3-state Potts model on the honeycomb bilayer, with J₁, J₁′, J₂ and J₃

The infinite honeycomb bilayer consists of the integer points (x, y, z) with z = 0 or 1 and x − y not divisible by 3, with metric R² = x² + xy + y² + z². Each site has one of 3 colours s, and H = Σ J δ(sᵢ, sⱼ), counting each pair once, with couplings labelled by symmetry class.

class | R² | example | pairs per site
1 | 1 | (1,0,0) to (0,1,0), Δz = 0 | 3/2
1′ | 1 | (1,0,0) to (1,0,1), Δz = ±1 | 1/2
2 | 2 | (0,1,0) to (1,0,1) | 3/2
3 | 3 | (2,0,0) to (0,1,0) | 3

Bound the ground-state energy per site, E₀, for (J₁, J₁′, J₂, J₃) = (10, 11, 4, 4), (−3, 1, 1, 1) and (4, 1, −3, 1).

With spatial averages P = ⟨δ(sᵢ, sⱼ)⟩, the energy per site is E = (3/2)J₁P₁ + (1/2)J₁′P₁′ + (3/2)J₂P₂ + 3J₃P₃. An inequality that holds in every state of a small cluster can be averaged over all the cluster's symmetry images. That makes it a linear constraint on these moments in any configuration, periodic or not. Below, a, b, c, … are the values on a cluster's sites, in order, and brackets give the classes of their pairs. Each step adds a constraint that the last optimum violates, and minimizes E again. The steps were picked from a wider search, with the final certificate known.

For (10, 11, 4, 4), E = 15P₁ + (11/2)P₁′ + 6P₂ + 12P₃. Term by term, E ≥ 0 at the moments (P₁, P₁′, P₂, P₃) = (0, 0, 0, 0).
On the centred triangle a (1,−1,0), b (1,0,0), c (2,0,0), d (0,1,0) [ab, bc, bd in class 1; ac, ad, cd in 3], unit weights give ⟨Σ N²⟩ = 4 + 6P₁ + 6P₃ ≥ 4+1+1, or L₁ = −1 + 3P₁ + 3P₃ ≥ 0. Here N is the total weight of the sites of one colour, and 3 integers with a given sum have the least Σ N² when as equal as possible. It was −1 at the last optimum; now linear programming gives E ≥ 4 at (0, 0, 0, 1/3).
On the square a (1,0,0), b (0,1,0), c (1,0,1), d (0,1,1) [ab, cd in 1; ac, bd in 1′; ad, bc in 2], unit weights give ⟨Σ N²⟩ = 4 + 4P₁ + 4P₁′ + 4P₂ ≥ 4+1+1, or L₂ = −1 + 2P₁ + 2P₁′ + 2P₂ ≥ 0. It was −1; now E ≥ 71/12 at (1/3, 1/6, 0, 0).
On the tetrahedron a (1,−1,0), b (2,0,0), c (0,1,0), d (1,0,1) [ad, bd, cd in 2; ab, ac, bc in 3], unit weights give ⟨Σ N²⟩ = 4 + 6P₂ + 6P₃ ≥ 4+1+1, or L₃ = −1 + 3P₂ + 3P₃ ≥ 0. It was −1; now E ≥ 25/4 at (1/4, 0, 1/4, 1/12).
On a (1,−1,0), b (1,0,0), c (2,0,0), d (0,1,0), e (1,0,1) [ab, bc, bd in 1; be in 1′; ae, ce, de in 2; ac, ad, cd in 3], unit weights give ⟨Σ N²⟩ = 5 + 6P₁ + 2P₁′ + 6P₂ + 6P₃ ≥ 4+4+1, or L₄ = −2 + 3P₁ + P₁′ + 3P₂ + 3P₃ ≥ 0. It was −1/4; now E ≥ 13/2 at (1/6, 0, 1/3, 1/6).
The certificate is E − 13/2 = 3L₁ + (3/2)L₂ + L₄ + (3/2)P₁′, in which no term is negative. From above, a search of periodic cells suggests colour 1 at (1,0,0), (0,1,0), (1,3,0), (0,4,0), (0,−1,1), (2,0,1), (−1,1,1), (1,2,1); colour 2 at (0,−1,0), (−1,0,0), (2,0,0), (0,2,0), (1,−1,1), (0,1,1), (2,1,1), (1,3,1); otherwise colour 3, with periods (3,−3,0), (3,3,0) (24-site cell). Per cell 6 of 36, 0 of 12, 12 of 36 and 12 of 72 pairs are alike, which matches the optimum, so E₀ = 13/2.
Relative to the ordering energy (a uniformly random configuration’s energy minus this one’s), 77/6 − 13/2 = 19/3, the gap went 103%, 39%, 9.2%, 3.9%, 0, and dropping one constraint reopens it to 39% (L₁), 7.9% (L₂) or 3.9% (L₄). For general couplings the multipliers are (J₁ − J₂)/2 on L₁, (3J₁ − 6J₃)/4 on L₂, (J₂ + 2J₃ − J₁)/2 on L₄ and (J₁′ + 4J₃ − 2J₁ − J₂)/2 on P₁′. Varying J₂ alone, the proof holds for 2 ≤ J₂ ≤ 7. Below 2 the structure is beaten by colour 1 where x − y + z ≡ 0, 1, 5 mod 9; colour 2 for 3, 4, 8; otherwise colour 3 (12-site cell), with moments (0, 0, 1/2, 1/3).

For (−3, 1, 1, 1), E = −(9/2)P₁ + (1/2)P₁′ + (3/2)P₂ + 3P₃. With L₁ to L₄, E ≥ −4 at (1, 0, 1/3, 0).
On (1,0,0), (2,0,0), (0,1,0) [ab, ac in 1; bc in 3], weights −1, 1, 1 give ⟨Σ N²⟩ = 3 − 4P₁ + 2P₃ ≥ 1, or L₅ = 1 − 2P₁ + P₃ ≥ 0. It was −1; now E ≥ −2 at (2/3, 0, 0, 1/3).
The certificate is E + 2 = (1/4)L₃ + (9/4)L₅ + (1/2)P₁′ + (3/4)P₂. Take colour 1 where x + y + 3z ≡ 0, 1 mod 6; colour 2 for 4, 5; otherwise colour 3 (24-site cell). Per cell 24 of 36, 0 of 12, 0 of 36 and 24 of 72 pairs are alike, which matches the optimum, so E₀ = −2.
Relative to the ordering energy, 1/6 + 2 = 13/6, the gap went 92%, 0, and dropping one constraint reopens it to 7.7% (L₃) or 92% (L₅). For general couplings the multipliers are (J₁ + 4J₃)/4 on L₃, −3J₁/4 on L₅, J₁′/2 on P₁′ and (6J₂ − 3J₁ − 12J₃)/4 on P₂. Varying J₁′ alone, the proof holds for J₁′ ≥ 0.

For (4, 1, −3, 1), E = 6P₁ + (1/2)P₁′ − (9/2)P₂ + 3P₃. With L₁ to L₅, E ≥ −7/2 at (0, 0, 1, 1/3).
On (2,0,0), (0,1,0), (1,0,1) [ac, bc in 2; ab in 3], weights 1, 1, −1 give ⟨Σ N²⟩ = 3 − 4P₂ + 2P₃ ≥ 1, or L₆ = 1 − 2P₂ + P₃ ≥ 0. It was −2/3; now E ≥ −2 at (0, 0, 2/3, 1/3).
The certificate is E + 2 = (1/4)L₁ + (9/4)L₆ + (21/4)P₁ + (1/2)P₁′. Take colour 1 at (0,−1,0), (2,0,0), (0,1,0), (1,3,0), (−1,0,1), (1,0,1), (0,2,1), (0,4,1); colour 2 at (1,0,0), (−1,1,0), (1,2,0), (0,4,0), (1,−1,1), (0,1,1), (2,1,1), (1,3,1); otherwise colour 3, with periods (3,−3,0), (3,3,0) (24-site cell). Per cell 0 of 36, 0 of 12, 24 of 36 and 24 of 72 pairs are alike, which matches the optimum, so E₀ = −2.
Relative to the ordering energy, 5/3 + 2 = 11/3, the gap went 41%, 0, and dropping one constraint reopens it to 4.5% (L₁) or 41% (L₆). The simpler choice of colour 1 where x − y + z ≡ 0, 4 mod 6; colour 2 for 1, 3; otherwise colour 3 (8-site cell) has moments (0, 0, 5/6, 2/3), so the certificate's nonzero term is L₁ = 1, and it lies (1/4)·1 = 1/4 above the lower bound.

The searches whose results were kept took 0.4 s.